Is there a gap in a qubit chain with the moves 0011 ↔ 0101 and 0110 ↔ 1001?

Each site of an infinite chain has the states |0⟩, |1⟩, and H = Σhᵢ, where hᵢ acts on 4 consecutive sites as P₁ + 2P₂ + P₃, with orthogonal projectors on
P₁: 2|0011⟩ − |0101⟩
P₂: |0110⟩ − 3|1001⟩
P₃: |1011⟩
Bound Δ, the infimum of the positive spectrum over all finite defects and domain walls between zero-energy states.

All bounds are rounded outwards (lower ones down, upper ones up).

The moves conserve the count N(1). Up to period 3, the repeating patterns on which no term acts are 0 and 1.

Upper bounds. H maps a finite defect in such patterns only to other shapes and positions of it, and any positive level among these is at least Δ. A search of hundreds of defects for low levels gave these examples:
- …000 111… and …000 10 111… form a closed class, which stays in place. On it 5H = [[4,−2], [−2,6]]. Here the lowest level is (5 − √5)/5 ≤ 0.5528.
- …111 0011 000…, …111 0101 000…, …111 01101 000… and …111 01001 000… form a closed class, which stays in place. On it 5H = [[14,−2,−3,−3], [−2,1,0,0], [−3,0,6,0], [−3,0,0,9]]. Here the lowest level is at most 0.1248, a root of 125x⁴ − 750x³ + 1355x² − 807x + 81.
- …000 111 000… belongs to a closed class of 12 shapes, which stays in place. Here the lowest level is at most 0.01623.
- …000 11011 000… reaches 53 shapes. Keeping 3, 10, 40, 53 of them, always adding the narrowest neighbour (widths up to 6, 8, 9, 10), and minimizing ⟨H²⟩/⟨H⟩, which ignores zero modes, gives Δ ≤ 1.39, 0.918, 0.0454, 0.0148.

On 5 sites, h₁+h₂ splits the strings on which it acts into connected classes:
00011 00101: [[4,−2], [−2,1]]/5, eigenvalues 0, 1
00110 01001 01010: [[5,−3,−2], [−3,9,0], [−2,0,1]]/5, characteristic polynomial x(25x² − 75x + 46), eigenvalues 0, (15 − √41)/10, (15 + √41)/10
00111 01011: [[4,−2], [−2,6]]/5, characteristic polynomial 5x² − 10x + 4, eigenvalues (5 − √5)/5, (5 + √5)/5
01100 10010: [[1,−3], [−3,9]]/5, eigenvalues 0, 2
01101 10011 10101: [[1,−3,0], [−3,13,−2], [0,−2,1]]/5, eigenvalues 0, 1/5, 14/5
10110 11001: [[6,−3], [−3,9]]/5, characteristic polynomial 5x² − 15x + 9, eigenvalues (15 − 3√5)/10, (15 + 3√5)/10
10111 (and 1 more with this spectrum): 1

On 7 sites, h₁+h₂+h₃+h₄ has these lowest classes:
0001101 0010011 0010101: [[5,−3,−2], [−3,13,−2], [−2,−2,2]]/5, characteristic polynomial 125x³ − 500x² + 420x − 16, eigenvalues 0.0400, 1.13, 2.83
the 9 strings connected to 0001110: eigenvalues 0.0405, 0.549, 0.667, 1.12, …
0011100 0101100 0110001 0110010 1000110 1001001 1001010: [[4,−2,0,0,0,0,0], [−2,7,0,−3,0,0,0], [0,0,1,0,0,−3,0], [0,−3,0,10,0,0,−3], [0,0,0,0,5,−3,−2], [0,0,−3,0,−3,18,0], [0,0,0,−3,−2,0,10]]/5, eigenvalues 0.0831, 0.518, 0.740, 1.18, …
the 9 strings connected to 0011101: eigenvalues 0.0950, 0.323, 0.569, 0.725, …
0110100 1001100 1010010 1010100: [[1,−3,0,0], [−3,14,−3,−2], [0,−3,9,0], [0,−2,0,1]]/5, characteristic polynomial x(5x − 1)(25x² − 120x + 127), eigenvalues 0, 1/5, (12 − √17)/5, (12 + √17)/5
1011010 1100110 1101001 1101010: [[6,−3,0,0], [−3,14,−3,−2], [0,−3,9,0], [0,−2,0,1]]/5, characteristic polynomial 125x⁴ − 750x³ + 1355x² − 807x + 81, eigenvalues 0.125, 0.974, 1.63, 3.27
1101101 1110011 1110101: [[6,−3,0], [−3,13,−2], [0,−2,1]]/5, characteristic polynomial (x − 1)(25x² − 75x + 9), eigenvalues (15 − 3√21)/10, 1, (15 + 3√21)/10

Lower bounds. Let εₘ be the least nonzero level of m consecutive terms with open ends. Terms more than 3 apart commute, so their products are ≥ 0, and ‖h‖ ≤ 2. Squaring the block and adding its translates, as Knabe did, then gives Δ ≥ (mεₘ − 3² × 2)/(m − 3), which no length below makes positive. A semidefinite program also looks for a γ for which H² − γH splits into positive m-term pieces and positive distant products, so Δ ≥ γ.
m | largest matrix | εₘ ≥ | in the class of | unknowns in the program | γ | seconds
4 | 9 | 0.0399 | 0001101 | 63 | fails (≈ −1.7) | 0.07
5 | 14 | 0.0162 | 00011100 | 234 | fails (≈ −1.7) | 0.1
6 | 24 | 0.00606 | 001110100 | 706 | fails (≈ −1.7) | 0.3
7 | 42 | 0.00606 | 0011101000 | 2328 | fails (≈ −0.034) | 4
8 | 76 | 0.00548 | 00110110100 | 7578 | fails (≈ −0.026) | 84
9 | 146 | 0.00551 | 001101101000 | – | not run | 0.4

So Δ ≤ 0.0148, and none of these lower bounds is positive.